Frustrating spins 1/2 on a 9-site fragment of the face-centred cubic lattice

All 9 sites have spin s = 1/2. H = Σ J Sᵢ·Sⱼ over 11 bonds:
J = 1 on 1–2, 2–5, 3–4, 4–6, 5–7, 6–7, 7–8, 7–9
J = x on 2–4, 5–6, 8–9
As x rises from 0, bound the first point x* at which the ground state's total spin changes.

Bounds are rounded outwards (lower ones down, upper ones up), and the intercepts and slopes of the states' lines are rounded up. Percentages come from the printed bounds.

Write H = A + xB. For x ≤ 0, Lieb–Mattis applies to the sublattices {1,3,5,6,8,9} and {2,4,7}, of spins 6×1/2 = 3 and 3×1/2 = 3/2, so S = 3/2. Let E be the lowest energy with S = 3/2, and F that of the other 4 sectors. Certified diagonalization (<0.1 s) gives, at x = 0:
S | multiplets | energy ≥ | slope ⟨B⟩ ≤
1/2 | 42 | −3.118 | −0.014
3/2 | 48 | −3.381 | 0.479
5/2 | 27 | −2.049 | 0.710
7/2 | 8 | −0.591 | 0.751
9/2 | 1 | 1.999 | 0.751

Split B into solvable pieces:
  S₂·S₄ ≥ −(1/2)×(1/2 + 1) = −0.75
  S₅·S₆ ≥ −(1/2)×(1/2 + 1) = −0.75
  S₈·S₉ ≥ −(1/2)×(1/2 + 1) = −0.75
So B ≥ −0.75 − 0.75 − 0.75 = −2.25. By Weyl, F ≥ −3.118 − 2.25x while E's state at x = 0 gives E ≤ −3.38 + 0.479x, so x* ≥ 0.262/2.729 ≥ 0.0960.

E and F are concave, so they lie above their chords and below their states' lines ⟨A⟩ + x⟨B⟩. The spin holds while one of E's lines is under F's chords, and has changed once one of F's lines is under E's chords. A coarse scan first finds the spin changed at x = 0.5, so start there.
x = 0.5: E ≥ −3.189 with line −3.318 + 0.262x, and F ≥ −3.213 (S = 1/2) with line −3.039 − 0.345x.
  −3.318 + 0.262x minus F's chord is −0.2 at 0 and 0.026 at 0.5, so x* ≥ 0.5×0.2/0.226 ≥ 0.442.
  −3.039 − 0.345x minus E's chord is 0.342 at 0 and −0.0225 at 0.5, so x* ≤ 0.5×0.342/0.3645 ≤ 0.470.
x = 0.45: E ≥ −3.2021 with line −3.3333 + 0.2917x, and F ≥ −3.1957 (S = 1/2) with line −3.0529 − 0.3171x.
  [0, 0.45] is safe: at worst, at 0.45, −3.202 < −3.196.
  −3.3333 + 0.2917x minus F's chord is −0.006335 at 0.45 and 0.02555 at 0.5, so x* ≥ 0.45 + 0.05×0.006335/0.031885 ≥ 0.4599.
  −3.0529 − 0.3171x minus E's chord is 0.006505 at 0.45 and −0.02245 at 0.5, so x* ≤ 0.45 + 0.05×0.006505/0.028955 ≤ 0.4613.

So 0.4599 ≤ x* ≤ 0.4613. The width is 0.30% of the lower end, and Weyl's bound reached 21% of that end. To first order in x, S = 1/2 would cross at (−3.118 + 3.381)/(0.479 + 0.014) ≈ 0.533. Classical spins start to cant near 0.191. Further diagonalization finds a ground state with S = 1/2 at x = 0.463, 0.5, 1, 1.5, 2, 3, 5 and 10.